Heat-bath dynamics of the Blume–Emery–Griffiths chain

Each site of an infinite chain has a spin +, 0 or −. A configuration's weight has a factor 3 for each bond ++ or −−, 1/4 for each bond +− or −+ and 4 for each spin 0. At rate 1 each site is redrawn given all the others. Bound the generator's gap Δ in equilibrium.

All bounds are rounded outwards (lower ones down, upper ones up). The percentage width comes from the printed bounds, as does the percentage after “at least”, which is rounded down.

Minus the generator is H = Σhᵢ, with projectors hᵢ = 1 − (conditional average over site i). In each context, with a dot for that site, the odds of +:0:− are
144:64:1 in +·+
12:16:1 in +·0 0·+
3:16:3 in +·− −·+
1:4:1 in 0·0
1:16:12 in 0·− −·0
1:64:144 in −·−

Path coupling gives Δ ≥ κ if a one-site difference between two copies always heals faster, by κ, than it spreads. The difference heals at rate 1, and spreads at the total variation by which it shifts a neighbour's law. When the site beyond is +, 0, −, that is:
difference | either side | worst total
+/0 | 1668/6061, 43/174, 177/638 | 177/319
+/− | 21/38, 11/29, 21/38 | 21/19
0/− | 177/638, 43/174, 1668/6061 | 177/319
So κ = 1 − 21/19 = −2/19, which fails.

On 2 free sites (in parentheses) between fixed ones, the nonzero blocks of H are
+(++,+0,+−,0+,00,0−,−+,−0,−−)+ (and 1 more with this spectrum): characteristic polynomial x(x − 2)⁴(12122x² − 19673x + 7791)(12122x² − 28815x + 16933), eigenvalues 0, 0.686, 0.937, 1.06, 1.31, …
+(++,+0,+−,0+,00,0−,−+,−0,−−)0 (and 3 more with this spectrum): eigenvalues 0, 0.644, 0.918, 1.08, 1.36, …
+(++,+0,+−,0+,00,0−,−+,−0,−−)− (and 1 more with this spectrum): characteristic polynomial x(x − 2)⁴(12122x² − 20521x + 8159)(12122x² − 27967x + 15605), eigenvalues 0, 0.638, 0.945, 1.05, 1.36, …
0(++,+0,+−,0+,00,0−,−+,−0,−−)0: [[204,−96,−6,−96,0,0,−6,0,0], [−72,223,−6,0,−116,0,0,−29,0], [−72,−96,336,0,0,−96,0,0,−72], [−72,0,0,223,−116,−29,−6,0,0], [0,−29,0,−29,116,−29,0,−29,0], [0,0,−6,−29,−116,223,0,0,−72], [−72,0,0,−96,0,0,336,−96,−72], [0,−29,0,0,−116,0,−6,223,−72], [0,0,−6,0,0,−96,−6,−96,204]]/174, eigenvalues 0, 18/29, 77/87, 97/87, 40/29, …

A short certificate, checked exactly, is M = {h₁,h₂} + ΣᵢΣ_P aᵢ(P) Pᵢ ≥ 0, where h = ΣP, with one projector P for each context:
context | a₁, a₂ | 1 − Σa
+·+ | 0.35, 0.4 | 0.25
+·0, −·0 | 0.36, 0.39 | 0.25
+·−, 0·+, 0·0, −·+, −·− | 0.4, 0.35 | 0.25
0·− | 0.39, 0.36 | 0.25
The anticommutators have total weight 1 at distance 1, as in H², and farther terms commute and have products ≥ 0. So the translates of M add up to at most H² − 0.25H, and Δ ≥ 0.25.

The transfer matrix on +, 0, − is [[12,16,1], [4,16,4], [1,16,12]]/4. From (4x − 11)(4x² − 29x + 20) = 0 its top eigenvalue is (29 + √521)/8, with left vector (1, 3.228, 1) and right (1, 0.8070, 1). Unrounded, these give P(++) = 0.100557, P(+0) = 0.108205, P(+−) = 0.008380, P(0+) = 0.108205, P(00) = 0.349306, P(0−) = 0.108205, P(−+) = 0.008380, P(−0) = 0.108205, P(−−) = 0.100557.

Upper bounds. A test function Σₓe^(ikx)uₓ gives Δ ≤ f/S, its Dirichlet form over its variance, per site. Below, [w] is 1 where the string w occurs and 0 elsewhere. For u = spin at k = 0, f sums probability × rate × |change|² over one direction of each move that contributes: +(0→+)+ 0.0207 × 144/209 × 1; +(0→+)0 0.0668 × 12/29 × 1; +(0→+)− 0.0207 × 3/22 × 1; +(−→+)+ 0.000323 × 144/209 × 4; +(−→+)0 0.00418 × 12/29 × 4; +(−→+)− 0.00388 × 3/22 × 4; +(−→0)+ 0.000323 × 64/209 × 1; +(−→0)0 0.00418 × 16/29 × 1; +(−→0)− 0.00388 × 8/11 × 1; 0(0→+)+ 0.0668 × 12/29 × 1; 0(0→+)0 0.216 × 1/6 × 1; 0(0→+)− 0.0668 × 1/29 × 1; 0(−→+)+ 0.00418 × 12/29 × 4; 0(−→+)0 0.0539 × 1/6 × 4; 0(−→+)− 0.0501 × 1/29 × 4; 0(−→0)+ 0.00418 × 16/29 × 1; 0(−→0)0 0.0539 × 2/3 × 1; 0(−→0)− 0.0501 × 16/29 × 1; −(0→+)+ 0.0207 × 3/22 × 1; −(0→+)0 0.0668 × 1/29 × 1; −(0→+)− 0.0207 × 1/209 × 1; −(−→+)+ 0.00388 × 3/22 × 4; −(−→+)0 0.0501 × 1/29 × 4; −(−→+)− 0.0466 × 1/209 × 4; −(−→0)+ 0.00388 × 8/11 × 1; −(−→0)0 0.0501 × 16/29 × 1; −(−→0)− 0.0466 × 64/209 × 1. S is the Fourier sum of the covariances at all distances, and both come from unrounded values. The best few distinct bounds from each length of string, with k the best multiple of π/2 or π/3 for each u:
u | mean | covariance at distance 0, 1, … | k | S | f | Δ ≤
spin | 0 | 0.434, 0.184, 0.0783 | 0 | 1.075 | 0.3013 | 0.281
[+] | 0.217 | 0.170, 0.0534, 0.0204 | 0 | 0.3468 | 0.1333 | 0.385
[0] | 0.566 | 0.246, 0.0293, 0.00349 | 0 | 0.3121 | 0.2317 | 0.743
[+] − [0] | −0.349 | 0.661, 0.112, 0.0274 | 0 | 0.971 | 0.597 | 0.615
[++] | 0.101 | 0.0904, 0.0365, 0.0115 | 0 | 0.2013 | 0.1234 | 0.614
[00] | 0.349 | 0.227, 0.0937, 0.0112 | 0 | 0.4400 | 0.4074 | 0.926
[+++] | 0.0466 | 0.0444, 0.0194, 0.00782 | 0 | 0.10696 | 0.091245 | 0.854
[000] | 0.216 | 0.169, 0.0867, 0.0357 | 0 | 0.424 | 0.467 | 1.11
Optimizing u on 2, 3, 4, 5 sites (6, 18, 54, 162 parameters, 0.2 s) gives Δ ≤ 0.2803, 0.2800, 0.2800, 0.2800 at k = 0.

Lower bounds. Let εₘ be the least nonzero level of m consecutive terms with the worst fixed boundary. Terms more than 1 apart commute, so their products are ≥ 0, and ‖h‖ ≤ 1. Squaring the block and adding its translates, as Knabe did, then gives Δ ≥ (mεₘ − 1)/(m − 1). Gosset and Mozgunov's weights j(m + 1 − j) on the terms give (35/32)(ε₅ − 1/7) at m = 5. More flexibly, a semidefinite program makes Σᵢⱼhᵢhⱼ/(m − |i − j|) − γΣhᵢ/m + Y⊗1 − 1⊗Y ≥ 0 on the block, where Y acts on the excited states of m − 1 terms, within each class of strings that they connect. Over all translates Y cancels and only distant products are missing, so H² ≥ γH and Δ ≥ γ.
m | largest matrix | εₘ ≥ | that boundary | Knabe | Gosset–Mozgunov | unknowns in Y | γ | seconds
2 | 9 | 18/29 | 0…0 | 7/29 | 7/29 | 27 | 0.255 | 0.05
3 | 27 | 0.4757 | 0…0 | 0.213 | 0.244 | 324 | 0.2721 | 0.1
4 | 81 | 0.4071 | 0…0 | 0.209 | 0.246 | 3159 | 0.2777 | 9.6
5 | 243 | 0.3692 | 0…0 | 0.2115 | 0.247 | – | not run | 0.3

What mattered at m = 3. Each version of that inequality is limited by a worst block state (uncertified), whose products at distance 0, 1, … add up to about the best γ, in units of its energy. With Y = 0 it has 25, 50, 25% of its energy on successive terms, whereas Y forces equal shares.
version | % of its energy in the leading contexts | products by distance | γ
Y = 0 | 0·0: 51, +·0: 11, 0·+: 11, 0·−: 11, the rest: 16 | 1.000, −0.786, 0.001 | 0.214
no products beyond distance 1 | 0·0: 37.1, +·0: 12.3, 0·+: 12.3, 0·−: 12.3, the rest: 26.0 | 1.000, −0.728 | 0.2721
full | 0·0: 37.1, +·0: 12.3, 0·+: 12.3, 0·−: 12.3, the rest: 26.0 | 1.000, −0.728, ≈0 | 0.2721

So 0.2777 ≤ Δ ≤ 0.2800, a width of 0.82% of the upper bound. The level ε₅ exceeds Δ by at least 31%.